Exactly solvable pieces for the spin-1 Heisenberg model on a partly triangle-decorated trellis lattice, J = (1, 2/3, 1/2, 1)

Spins 1 sit on the infinite trellis lattice with an extra site joined to both ends of each bond of one kind. Its 2D cell has four sites (A1, A2, B1, B2), and A1(1,0) is A1 shifted by (1,0) cells. Each cell's nine bonds form four symmetry classes:
class 1, J₁ = 1: A1–A1(1,0), A2–A2(1,0) (original bonds, making chains)
class 2, J₂ = 2/3: A1–A2, A1–A2(1,0) (original bonds, making chains)
class 3, J₃ = 1/2: A1–B1, A1–B2, A2–B1(−1,0), A2–B2 (making chains)
class 4, J₄ = 1: A1–A2(0,1) (original bonds, making dimers)
H = Σ J Sᵢ·Sⱼ counts each bond once, with ħ = 1. Bound the ground-state energy per site, e.

Decimal bounds are rounded outwards (lower ones down, upper ones up). Gaps and percentages come from the printed numbers.

Let cₖ be the mean of ⟨S·S⟩ over class k. The classes have 1/2, 1/2, 1 and 1/4 bonds per site, so e = (1/2)c₁ + (1/3)c₂ + (1/2)c₃ + (1/4)c₄. An operator inequality on a small piece, averaged over its symmetry copies, constrains c₁, c₂, c₃ and c₄ in any state. Minimizing e under such constraints gives a lower bound. A piece's sites are numbered as listed, and a sum of spins shares its letter with its quantum number.

Single bonds allow −2 ≤ c₁, c₂, c₃, c₄ ≤ 1, so e ≥ −19/6, with the optimum c = (−2, −2, −2, −2).

Stars.
(a) On the five-arm star {A1, B1, B2, A1(1,0), A1(−1,0), A2(0,1)}, K = S₂+…+S₆ and T = S₁+K give S₁·K = (1/2)T(T+1) − (1/2)K(K+1) − 1, with minimum −6 at (K, T) = (5, 4) (next −5 at (4, 3), then −4 at (3, 2)). Its bonds 1–4, 1–5 (class 1), 1–2, 1–3 (class 3) and 1–6 (class 4) give 2c₁ + 2c₃ + c₄ ≥ −6, which the last optimum's −10 violates.
(b) On the seven-arm star {A1, A2, B1, B2, A1(1,0), A1(−1,0), A2(1,0), A2(0,1)}, K = S₂+…+S₈ and T = S₁+K give S₁·K = (1/2)T(T+1) − (1/2)K(K+1) − 1, with minimum −8 at (K, T) = (7, 6) (next −7 at (6, 5), then −6 at (5, 4)). Its bonds 1–5, 1–6 (class 1), 1–2, 1–7 (class 2), 1–3, 1–4 (class 3) and 1–8 (class 4) give 2c₁ + 2c₂ + 2c₃ + c₄ ≥ −8, which the last optimum's −14 violates.
By (a) and (b), e = (1/12)(2c₁ + 2c₃ + c₄) + (1/6)(2c₁ + 2c₂ + 2c₃ + c₄) ≥ −1/2 − 4/3 = −11/6, now at c = (−3/2, −1, −1, −1).

Simplices.
(c) On the triangle {A1, A2, A2(1,0)}, T = S₁+S₂+S₃ gives S₁·S₂ + S₁·S₃ + S₂·S₃ = (1/2)T(T+1) − 3, with minimum −3 at T = 0 (next −2 at 1, then 0 at 2). Its bonds 2–3 (class 1) and 1–2, 1–3 (class 2) give c₁ + 2c₂ ≥ −3, which the last optimum's −7/2 violates.
They gain nothing, as c = (−1, −1, −1, −2) has the same energy and satisfies the earlier ones and both inequalities kept for these pieces. The other is c₂ + 2c₃ ≥ −3, from equal weights on the triangle {A1, A2, B2}.

Complete multipartite pieces gain nothing, as c = (−1, −1, −1, −2) still satisfies all 4 inequalities kept for these pieces, which aren't listed here.

Pieces with weighted inner bonds.
(d) On the 8-site piece {A1, A1(1,0), A1(−1,0), A2(0,1), A2, B2, B1, A2(1,0)}, K = S₅+S₆, L = S₇+S₈, M = S₂+S₃+S₄+K+L and T = S₁+M give 2S₁·M + S₇·S₈ + S₅·S₆ = T(T+1) − M(M+1) + (1/2)L(L+1) + (1/2)K(K+1) − 6, with minimum −14 at (K, L, M, T) = (1, 1, 5, 4), (1, 2, 6, 5) and (2, 2, 7, 6) (next −13 at (0, 1, 4, 3) and (0, 2, 5, 4)), up to swapping like groups of sites. Its bonds 1–2, 1–3 (class 1), 1–5, 1–8 (class 2), 1–6, 1–7, 5–6, 7–8 (class 3) and 1–4 (class 4), counted with their weights, give 4c₁ + 4c₂ + 6c₃ + 2c₄ ≥ −14, which the last optimum's −18 violates.
The new optimum also rests on a piece of an earlier kind.
(e) On the three-arm star {A1, A1(1,0), A1(−1,0), A2(0,1)}, K = S₂+S₃+S₄ and T = S₁+K give S₁·K = (1/2)T(T+1) − (1/2)K(K+1) − 1, with minimum −4 at (K, T) = (3, 2) (next −3 at (2, 1), then −2 at (1, 0)). Its bonds 1–2, 1–3 (class 1) and 1–4 (class 4) give 2c₁ + c₄ ≥ −4, which the last optimum's −4 just meets.
By (e) and (d), e = (1/12)(2c₁ + c₄) + (1/12)(4c₁ + 4c₂ + 6c₃ + 2c₄) ≥ −1/3 − 7/6 = −3/2, now at c = (−1, 0, −1, −2).

Trial states give upper bounds.
Point the spins in a plane, with A1 at 0°, A2 at 95°, B1 at 130°, B2 at 225°, and turn them by 170° and 85° per cell along the two axes. Then c₁ = cos 170°, c₂ = cos 95°, c₃ = (1/2)cos 130° + (1/2)cos 135° and c₄ = cos 180°, so e ≤ −1.1089.
Put A2 and B1 down and A1 and B2 up, reversing with each step along the first axis. Then 2 of 2, 1 of 2, 3 of 4 and 1 of 1 bonds are antiparallel, so c = (−1, 0, −1/2, −1) and e ≤ −1.
On each antiparallel bond, with i up and j down, now apply exp(−2iθ SˣᵢSʸⱼ), and write s = sin θ, u = cos θ. These gates commute, and a partner of spin S shortens a site's mean spin by u^(2S). Summing 2S over a site's partners gives m = 10 (A1), 12 (A2), 4 (B1) and 2 (B2). With g = uᵐ⁻¹, a gated bond's ⟨S·S⟩ is multiplied by gᵢgⱼ + s(gᵢ + gⱼ), and any other's by u^(2S) for each partner that its ends don't share:
  c₁ = −(1/2)u¹⁸ − (1/2)u²² − su⁹ − su¹¹
  c₂ = (1/2)u¹⁰ − (1/2)u²⁰ − (1/2)su⁹ − (1/2)su¹¹
  c₃ = (1/4)u⁸ − (1/2)u¹² − (1/4)u¹⁴ − (1/4)su − (1/2)su³ − (1/4)su⁹ − (1/2)su¹¹
  c₄ = −u²⁰ − su⁹ − su¹¹
At s = 0.12, c ≈ (−1.08829, −0.07908, −0.62028, −1.08820) and e ≤ −1.1526.

Each row keeps the pieces above it, except in the last column. Gaps run from the exact fractions above to the −1.1526 of the gated state, relative to its magnitude.
pieces added | inequalities kept for these pieces (the strongest for each left side) | e ≥ | gap | e ≥ from these and single bonds
single bonds | 8 | −3.1667 | 175% | −3.1667
stars | 36 | −1.8334 | 59% | −1.8334
simplices | 2 | −1.8334 | 59% | −2.2917
complete multipartite pieces | 4 | −1.8334 | 59% | −2.3334
pieces with weighted inner bonds | 177 | −1.5000 | 30% | −1.5758
The last column also rests on:
  2c₁ + 2c₄ ≥ −6, from equal weights on the square {A1, A2(1,1), A1(1,0), A2(0,1)} (opposite corners first)
  2c₁ + 2c₂ + 2c₃ ≥ −8, from equal weights on the complete bipartite graph of 2 + 3 sites {A1, A2, B2, A1(−1,0), A2(1,0)}
  c₁ − 2c₂ ≥ −2, from weights 1 (2–3) and −1 (1–2, 1–3) on the triangle {A1, A2, A2(1,0)}
  4c₁ + 3c₂ + 2c₄ ≥ −9, from weights 2 (1–2, 1–3, 1–4, 1–5) and 1 (4–5) on the 5-site piece {A1, A1(1,0), A2(0,1), A2, A1(−1,0)}
  for simplices, e = (11/24)c₁ + (1/4)c₄ + (1/24)(c₁ + 2c₂) + (1/4)(c₂ + 2c₃) ≥ −11/12 − 1/2 − 1/8 − 3/4 = −55/24
  for complete multipartite pieces, e = (1/6)c₃ + (1/12)c₄ + (1/12)(2c₁ + 2c₄) + (1/6)(2c₁ + 2c₂ + 2c₃) ≥ −1/3 − 1/6 − 1/2 − 4/3 = −7/3
  for pieces with weighted inner bonds, e = (1/44)c₄ + (1/22)(c₁ − 2c₂) + (1/33)(4c₁ + 3c₂ + 2c₄) + (1/12)(4c₁ + 4c₂ + 6c₃ + 2c₄) ≥ −1/22 − 1/11 − 3/11 − 7/6 = −52/33
Of the inequalities kept in all rows together, 209 aren't printed above, as no bound in the table needs them.

So −1.5000 ≤ e ≤ −1.1526. The gated state leaves slack 0.7352 in (e) and 3.4324 in (d). Multiplied by 1/12 and 1/12, that is 18% and 82% of the gap of 0.3474. With e ≤ −1.1526, single bonds and the lettered inequalities force c₃ ≤ 0.362.

Varying J₄ alone also uses:
  2c₁ + c₂ + 2c₃ ≥ −5, from weights 1 (1–2, 1–3, 1–4, 1–5, 4–5) on the 5-site piece {A1, A1(1,0), A1(−1,0), A2, B2}
  4c₁ + 3c₂ + 3c₃ ≥ −9, from weights 2 (1–2, 1–3, 1–4, 1–5) and 1 (3–4, 3–5) on the 5-site piece {A1, A1(1,0), A2, B2, A1(−1,0)}
  2c₁ + 2c₂ + 4c₃ ≥ −7, from weights 1 (1–2, 1–3, 1–4, 1–5, 1–6, 1–7, 4–5, 6–7) on the 7-site piece {A1, A1(1,0), A1(−1,0), A2, B2, B1, A2(1,0)}
The bound is then a broken line:
J₄ | optimal c | e ≥
0 to 1 | (−3/2, 0, −1, −1) | −5/4 − (1/4)J₄
1 to 2 | (−1, 0, −1, −2) | −1 − (1/2)J₄